Lower bounds from spin-reflection positivity for a C₁₂H₁₂ non-Kekulé diradical with one square in the Pariser–Parr–Pople model

The molecule is C₁₂H₁₂, with the SMILES [CH2]C1=CC([CH2])=C1C=CC(=C)C=C. Its 12 carbons, numbered in that order, have one π orbital each, and the 12 bonds are 1–2–3–4–5, 6–7–8–9–10, 11–12, 2–6, 4–6 and 9–11. The Hamiltonian is H = −t Σ hᵢⱼ + U Σ nᵢ↑nᵢ↓ + Σ Vᵢⱼ(nᵢ − 1)(nⱼ − 1), where hᵢⱼ = Σσ (c†ᵢσ cⱼσ + h.c.) hops along a bond. Here t = 2.4 eV and U = 8 eV. The geometry is idealized as flat, with bonds of 1.4 Å, regular rings, radial bonds from the rings and 120° angles in the chains; 2–6–7–8, 6–7–8–9, 7–8–9–11 and 8–9–11–12 are trans. The last sum has each pair of atoms once. At r Å apart, Vᵢⱼ is the screened form U/(2√(1 + 0.6117r²)) rounded to 0.01 eV, which at the shortest distances gives 2.70 eV at 1.40 Å, 2.17 eV at 1.98 Å and 1.87 eV at 2.42 Å.

E(M) is the lowest energy of this finite lattice model with 12 π electrons and Sᶻ = M, that is, with total spin at least M. We certify these energies and the spin gap.

Bounds are rounded outwards (lower ones down, upper ones up), unless marked ≈. Differences and percentages come from the printed numbers, and errors marked < are rounded up.

Atoms 1, 3, 5, 6, 8, 10 and 11 form one sublattice, against five in the other, and we start from half the difference, M = 1. Exchange particles and holes for the down spins, with a sign on one sublattice. A state becomes a 792×792 matrix W, indexed by the occupations a of seven up electrons and b of seven down holes. H acts as L(W) = TW + WT + D∘W, where T is the spinless hopping, ∘ multiplies entries, and D(a, b) = ½Σᵢⱼ Vᵢⱼ(aᵢ − bᵢ)(aⱼ − bⱼ) with Vᵢᵢ = 8 eV. Moving one electron from atom 1 to 2 costs D = 8 − 2.7 = 5.3 eV. The matrix V has no eigenvalue below 4.58 eV, so the cross term −a·Vb is minus a Gram matrix.

Replacing a Hermitian W by |W| can't raise that term and changes no other, so some lowest state has W₀ ⪰ 0 (Lieb). If W ≻ 0 and L(W) ⪰ eW, then E(1) tr(W₀W) = tr(W₀L(W)) ≥ e tr(W₀W). This matrix form of Barta's bound needs only 792×792 factorizations for 627,264 amplitudes. The Hückel levels are ±5.691, ±4.607, ±2.711, ±2.400, ±1.548 and 0 (twice) eV. W = 1 has L(W) = 2T, so the lowest seven give e ≈ 2×(−16.957) = −33.914 eV. The best determinant found gives −19.56371 eV and a converged Lanczos vector −21.47704 eV. Errors below are measured from the latter, as shares of the correlation energy between the two, 1.91333 eV.

The matrix exp(−βT) is a projected spin-density-wave state, and multiplying its entries by exp(−gD), a Jastrow factor, keeps it positive (β and g are in 1/eV). With tr W² = 1 and δ = 10⁻⁷ added to the diagonal, the largest e and the Rayleigh quotient bracket E(1) (a dash is below −100):

β | g = 0 | g = 0.02 | g = 0.05 | g = 0.07 | g = 0.1
0.2 | [−24.2, −17.3] | [−24.6, −16.7] | [−25.4, −15.5] | [−26.0, −14.6] | [−26.8, −13.2]
0.4 | [–, −19.5] | [−59, −19.8] | [−22.9, −19.8] | [−23.1, −19.4] | [−23.9, −18.5]
0.5 | [–, −19.5] | [−87, −20.0] | [−26.9, −20.4] | [−22.6, −20.2] | [−23.3, −19.6]
1 | [–, −18.7] | [–, −19.7] | [−53, −20.74] | [−38, −21.04] | [−30.0, −20.99]
2 | [–, −18.3] | [–, −19.3] | [−83, −20.50] | [−64, −20.90] | [−52, −21.01]
5 | [–, −18.2] | [–, −19.3] | [–, −20.4] | [–, −20.84] | [–, −20.97]

The best lower bound here, at β = 0.5 and g = 0.07, errs by 59%, and the best upper bound, at β = 1 and g = 0.07, by 23%. The latter state's own lower bound is worse than that of W = 1. Lanczos vectors grown from W = 1 needn't be positive, so δ is tuned for their lower bounds.

steps | least eigenvalue of W | δ | E(1) ≥ | error | E(1) ≤ | error
4 | −0.03 | 0.1 | −27.18 | 298% | −17.291 | 219%
8 | −0.01 | 0.1 | −23.99 | 131% | −20.620 | 45%
12 | −0.02 | 0.3 | −28.35 | 359% | −21.355 | 6.4%
16 | −0.006 | 0.1 | −28.94 | 390% | −21.464 | 0.68%
24 | −9×10⁻⁵ | 0.001 | −25.33 | 201% | −21.47690 | 0.0073%
32 | −2×10⁻⁵ | 10⁻⁴ | −22.61 | 59% | −21.47704 | <0.0006%

After 98 Lanczos steps, W's eigenvalues begin 0.865, 0.241, 0.193, 0.186 and 0.160, and 16 of the 792 are below 10⁻⁷. With δ = 10⁻⁹ it proves −21.47706 ≤ E(1) ≤ −21.47704 eV, in 7.7 s. Other sectors go the same way.

M | size of W | free electrons | E(M) ≥ | E(M) ≤ | E(M) − E(M − 1)
0 | 924 | −33.914 | −21.4771 | −21.4770 | –
1 | 792 | −33.914 | −21.4771 | −21.4770 | [−0.0001, 0.0001]
2 | 495 | −30.818 | −19.5499 | −19.5498 | [1.9271, 1.9273]
3 | 220 | −26.018 | −16.5223 | −16.5222 | [3.0275, 3.0277]
4 | 66 | −20.596 | −13.2129 | −13.2128 | [3.3093, 3.3095]
5 | 12 | −11.382 | −7.3670 | −7.3669 | [5.8458, 5.8460]
6 | 1 | 0.000 | 0.0000 | 0.0000 | [7.3669, 7.3670]

So E(1) belongs to a triplet, no state lies more than 0.0001 eV below it, and the lowest state of higher spin is 1.9271 to 1.9273 eV above it, against 3.096 eV for free electrons.